Magnetization curves of an Ising model on the tetragonal hyperhoneycomb net, with J₁, J₁′, J₂ and J₂′

The infinite tetragonal hyperhoneycomb net has sites (0,1,−1), (0,0,0), (0,0,2), (1,0,3), repeated with periods (2,0,0), (0,2,0) and (1,1,6), with metric R² = 3x² + 3y² + z². Each site has a spin σ = ±1, and H = Σ J σᵢσⱼ, counting each pair once, with couplings labelled by symmetry class.

class | R² | example | pairs per site
1 | 4 | (0,1,−1) to (0,0,0), Δz = ±1 | 1
1′ | 4 | (0,0,0) to (0,0,2), Δz = ±2 | 1/2
2 | 12 | (0,0,0) to (1,0,3), Δz = ±3 | 2
2′ | 12 | (0,0,0) to (0,2,0), ends share 1 class-1 neighbour | 1

Bound the least energy per site E₀ at each magnetization M from 0 to 1, for (J₁, J₁′, J₂, J₂′) = (12, 9, 2, 1), (6, 6, 1, 3) and (4, 1, 1, 1).

With spatial averages M = ⟨σ⟩ and C = ⟨σᵢσⱼ⟩, the energy per site is E = J₁C₁ + (1/2)J₁′C₁′ + 2J₂C₂ + J₂′C₂′. An inequality that holds in every state of a small cluster can be averaged over all the cluster's symmetry images. That makes it a linear constraint on these moments in any configuration, periodic or not. Below, a, b, c, … are the values on a cluster's sites, in order, and brackets give the classes of their pairs. Coexisting domains of two structures attain the chord between their points (M, E). Kanamori's method proves a chord to be E₀ by writing E minus the chord as a sum of nonnegative terms.

For (12, 9, 2, 1), E = 12C₁ + (9/2)C₁′ + 4C₂ + C₂′. A search of periodic cells suggests these structures, with moments (M, C₁, C₁′, C₂, C₂′):
I: σ = −1 only where z ≡ 2 mod 3 (4-site cell); (0, −1, −1, 1, 1); E = −23/2
II: σ = −1 only where 4x + 2y + 5z ≡ 0, 1, 2, 5, 7, 14, 16, 19 mod 20 (20-site cell); (1/5, −3/5, −3/5, 1/5, 1/5); E = −89/10
III: σ = −1 only where z ≡ 0, 5 mod 9 (12-site cell); (1/3, −1/3, −1/3, −1/3, 1); E = −35/6
IV: σ = −1 only where 3x − 3y + 2z ≡ 1, 3 mod 12 (8-site cell); (1/2, 0, 0, 0, 0); E = 0
V: σ = +1 everywhere; (1, 1, 1, 1, 1); E = 43/2

On the pair a (0,0,0), b (0,0,2) [in class 1′], L₁ = ⟨(1−a)(1−b)⟩ = 1 − 2M + C₁′ ≥ 0.
On (0,1,−1), (0,0,0) [in class 1], L₂ = ⟨(1−a)(1−b)⟩ = 1 − 2M + C₁ ≥ 0.
On the triangle a (0,1,−1), b (0,0,0), c (0,0,2) [ab in class 1; bc in 1′; ac in 2], ⟨(a+b+c)²⟩ = 3 + 2C₁ + 2C₁′ + 2C₂ ≥ 1, as the sum is odd, so L₃ = 1 + C₁ + C₁′ + C₂ ≥ 0.
On (0,1,−1), (0,0,0), (0,2,0) [ab, ac in 1; bc in 2′], (a+b+c)² ≥ 1 gives L₄ = 1 + 2C₁ + C₂′ ≥ 0.
Chord I–II is exact, as E − (13M − 23/2) = (1/2)L₁ + 6L₂ + 4L₃ + L₄ ≥ 0.
On the centred triangle a (0,−1,−1), b (0,1,−1), c (0,0,0), d (0,0,2) [ac, bc in 1; cd in 1′; ad, bd in 2; ab in 2′], ⟨(a+b+c+d−1)²⟩ = 5 − 8M + 4C₁ + 2C₁′ + 4C₂ + 2C₂′ ≥ 1, so L₅ = 2 − 4M + 2C₁ + C₁′ + 2C₂ + C₂′ ≥ 0.
Chord II–III is exact, as E − (23M − 27/2) = (3/2)L₁ + 8L₂ + 2L₃ + L₅ ≥ 0.
On (0,0,0), (1,0,3) [in class 2], L₆ = ⟨(1−a)(1−b)⟩ = 1 − 2M + C₂ ≥ 0.
Chord III–IV is exact, as E − (35M − 35/2) = (7/2)L₁ + 10L₂ + L₅ + 2L₆ ≥ 0.
On (0,0,0), (0,2,0) [in class 2′], L₇ = ⟨(1−a)(1−b)⟩ = 1 − 2M + C₂′ ≥ 0.
Chord IV–V is exact, as E − (43M − 43/2) = (9/2)L₁ + 12L₂ + 4L₆ + L₇ ≥ 0.

So in a field, with energy E − hM, M = 0 for 0 < h < 13, M = 1/5 for 13 < h < 23, M = 1/3 for 23 < h < 35, M = 1/2 for 35 < h < 43 and M = 1 for h > 43. A linear program at fixed M also bounds E₀, starting from the range that the one-site moment leaves each term alone (Fréchet's inequalities). The table gives its bound at the M of I, II, III and IV as larger clusters are admitted, and the worst gap there, relative to the 23/2 by which I beats a random arrangement with the same M, which has E = 0.

M | 0 | 1/5 | 1/3 | 1/2 | gap
each term alone (Fréchet) | −43/2 | −129/10 | −43/6 | 0 | 87%
plus L on ≤ 3 sites | −23/2 | −89/10 | −43/6 | 0 | 12%
plus L on ≤ 4 sites | −23/2 | −89/10 | −35/6 | 0 | 0

For (6, 6, 1, 3), E = 6C₁ + 3C₁′ + 2C₂ + 3C₂′. The candidates are:
VI: σ = −1 only where x + y + z ≡ 0 mod 4 (8-site cell); (0, 0, −1, 0, −1); E = −6
VII: σ = −1 only where 4x + 2y + z ≡ 0, 5, 10, 11 mod 12 (12-site cell); (1/3, −1/3, −1/3, 1/3, −1/3); E = −10/3
IV: M = 1/2, E = 0
V: M = 1, E = 14

Chord VI–VII is exact, as E − (8M − 6) = 2L₁ + 2L₄ + L₅ ≥ 0.
Chord VII–IV is exact, as E − (20M − 10) = 2L₁ + 4L₂ + L₅ + 2L₇ ≥ 0.
Chord IV–V is exact, as E − (28M − 14) = 3L₁ + 6L₂ + 2L₆ + 3L₇ ≥ 0.
So M = 0 for 0 < h < 8, M = 1/3 for 8 < h < 20, M = 1/2 for 20 < h < 28 and M = 1 for h > 28. At M = 0 the linear program's bound, with Fréchet's inequalities always kept, drops from −6 to −10 without L₄. No other single L matters there.

For (4, 1, 1, 1), E = 4C₁ + (1/2)C₁′ + 2C₂ + C₂′. The candidates are:
VIII: σ = −1 only where z ≡ 0 mod 2 (4-site cell); (0, −1, 1, −1, 1); E = −9/2
IX: σ = −1 only where x − y ≡ 0 mod 3 (12-site cell); (1/3, −1/3, 1, −1/3, −1/3); E = −11/6
IV: M = 1/2, E = 0
V: M = 1, E = 15/2

Chord VIII–IX is exact, as E − (8M − 9/2) = 2L₂ + L₅ + (1/2)(1 − C₁′) ≥ 0.
Chord IX–IV is exact, as E − (11M − 11/2) = 3L₂ + (1/2)L₅ + L₆ + (1/2)L₇ ≥ 0.
Chord IV–V is exact, as E − (15M − 15/2) = (1/2)L₁ + 4L₂ + 2L₆ + L₇ ≥ 0.
So M = 0 for 0 < h < 8, M = 1/3 for 8 < h < 11, M = 1/2 for 11 < h < 15 and M = 1 for h > 15.

The searches whose results were kept took under 0.01 s, with candidate clusters and inequalities already listed.